XY square pyramid of five spins with a uniform cavity mode

With Pauli matrices X, Y, Z, and no cut-off on the quanta, whose energy is the unit,
H = h + a†a + gV(a + a†), g = 0.3,
h = −0.25(X₁X₂ + Y₁Y₂ + X₁X₃ + Y₁Y₃ + X₁X₄ + Y₁Y₄ + X₁X₅ + Y₁Y₅ + X₂X₃ + Y₂Y₃ + X₂X₅ + Y₂Y₅ + X₃X₄ + Y₃Y₄ + X₄X₅ + Y₄Y₅),
V = X₁ + X₂ + X₃ + X₄ + X₅.
Enclose the lowest energy E.

Bounds, which may include a small safety margin, are rounded outwards (lower ones down, upper ones up). Gaps come from the printed numbers.

h has the lowest level −2.436. With |A|² = A†A, dropping |a + gV|² leaves h − 0.09V² ≥ −4.397, where
V² = 5 + 2(X₁X₂ + X₁X₃ + X₁X₄ + X₁X₅ + X₂X₃ + X₂X₄ + X₂X₅ + X₃X₄ + X₃X₅ + X₄X₅).
The bound ignores the commutators
C = [h, V] = 0.5i(Y₁Z₂ + Z₁Y₂ + Y₁Z₃ + Z₁Y₃ + Y₁Z₄ + Z₁Y₄ + Y₁Z₅ + Z₁Y₅ + Y₂Z₃ + Z₂Y₃ + Y₂Z₅ + Z₂Y₅ + Y₃Z₄ + Z₃Y₄ + Y₄Z₅ + Z₄Y₅),
D = [V, C] = 2(Y₁Y₂ − Z₁Z₂ + Y₁Y₃ − Z₁Z₃ + Y₁Y₄ − Z₁Z₄ + Y₁Y₅ − Z₁Z₅ + Y₂Y₃ − Z₂Z₃ + Y₂Y₅ − Z₂Z₅ + Y₃Y₄ − Z₃Z₄ + Y₄Y₅ − Z₄Z₅),
C†C = 4 + 0.5(X₁X₂ + X₁X₃ + X₁X₄ + X₁X₅ + X₂X₃ + Y₂Y₃ + Z₂Z₃ + X₂X₅ + Y₂Y₅ + Z₂Z₅ + X₃X₄ + Y₃Y₄ + Z₃Z₄ + X₄X₅ + Y₄Y₅ + Z₄Z₅) + Y₁Y₂ + Z₁Z₂ + Y₁Y₃ + Z₁Z₃ + Y₁Y₄ + Z₁Z₄ + Y₁Y₅ + Z₁Z₅ + 1.5(Y₂Y₄ + Z₂Z₄ + Y₃Y₅ + Z₃Z₅) + 0.5(Y₁Y₂Z₃Z₄ + Y₁Z₂Z₃Y₄ + Z₁Y₂Y₃Z₄ + Z₁Z₂Y₃Y₄ + Y₁Z₂Y₃Z₅ + Y₁Z₂Z₃Y₅ + Z₁Y₂Y₃Z₅ + Z₁Y₂Z₃Y₅ + Y₁Y₂Z₄Z₅ + Y₁Z₂Y₄Z₅ + Z₁Y₂Z₄Y₅ + Z₁Z₂Y₄Y₅ + Y₁Y₃Z₄Z₅ + Y₁Z₃Z₄Y₅ + Z₁Y₃Y₄Z₅ + Z₁Z₃Y₄Y₅ + Y₂Y₃Z₄Z₅ + Y₂Z₃Z₄Y₅ + Z₂Y₃Y₄Z₅ + Z₂Z₃Y₄Y₅) + Y₁Z₂Y₃Z₄ + Z₁Y₂Z₃Y₄ + Y₁Y₂Z₃Z₅ + Z₁Z₂Y₃Y₅ + Y₁Z₂Z₄Y₅ + Z₁Y₂Y₄Z₅ + Y₁Z₃Y₄Z₅ + Z₁Y₃Z₄Y₅ + Y₂Z₃Y₄Z₅ + Z₂Y₃Z₄Y₅.

Eigenstates have ⟨[H, Va]⟩ = ⟨(C − V)a − gV²⟩ = 0. Adding cg times this and its adjoint turns the square into |a + g(1 − c)V − gcC|², and leaves h − g²[(1 + c²)V² − c(1 − c)D + c²C†C]. Its lowest level, a lower bound on E for any c, is at least −4.390 at c = 0.02, −4.387 at 0.03, −4.384 at 0.05, −4.389 at 0.1 and −4.412 at 0.15 (near the best of eleven values tried, 8 ms in all). For c = 0.05 the operator is
h − 0.090225V² + 0.004275D − 0.000225C†C.

The adiabatic bound works with the coordinate q = (a + a†)/2 instead. The zero-point energy of an oscillator of frequency κ gives a†a ≥ (1 − κ²)q² − (1 − κ)/2, and what is left can be minimized at each q. The lowest level of h + 0.6qV is concave in q, so it lies above its chords, and its slope is at most 3 in size. At q = 0, ±0.25, …, ±1.75 it is at least −2.437, −3.015, −3.696, −4.407, −5.132, −5.864, −6.6, −7.339. With κ = 0.1 the worst piece is −2.184 − 2.944q + 0.99q² − 0.45, at q ≈ 1.487, so E ≥ −4.823. A finer and wider grid gives −4.822 at κ = 0.1, and a coherent state at q = 1.5 gives E ≤ −4.349.

Ritz gives −3.290 with 1 quantum, −3.782 with 2, −4.214 with 4 and −4.3537 with 8. From below, E ≥ x if every 32×32 pivot Fₙ = h + n − x − (n + 1)g²VFₙ₊₁⁻¹V is positive, where a completed square shows Fₙ ≥ n/2 for large n. With that and Ritz at 25 quanta, E is in [−4.3560066, −4.3560065] (40 ms). Relative to the shift from h's level (≈ 1.92) the gaps are 2.1% (square), 1.5% (commutator) and 24% (adiabatic).

uncertified means | h | V² | D | C†C
lowest level at c = 0 | −2.25 | 23.90 | 4.87 | 7.23
at c = 0.05 | −2.23 | 24.07 | 4.49 | 7.33
Ritz state, with ⟨a†a⟩ ≈ 2.2 | −2.18 | 24.42 | 3.41 | 7.93

As g varies, with the lower bounds on the left:
g | square | commutator (c) | adiabatic (κ) | E | coherent state
0.075 | −2.535 | −2.529 (0.15) | −2.728 (0.7) | [−2.517, −2.516] | −2.497
0.15 | −2.862 | −2.847 (0.15) | −3.181 (0.4) | [−2.816, −2.815] | −2.791
0.225 | −3.475 | −3.459 (0.1) | −3.863 (0.2) | [−3.426, −3.425] | −3.413
0.3 | −4.397 | −4.384 (0.05) | −4.822 (0.1) | [−4.357, −4.356] | −4.349
0.45 | −7.144 | −7.135 (0.03) | −7.603 (0.05) | [−7.117, −7.116] | −7.113
0.6 | −11.050 | −11.044 (0.02) | −11.530 (0.05) | [−11.033, −11.032] | −11.031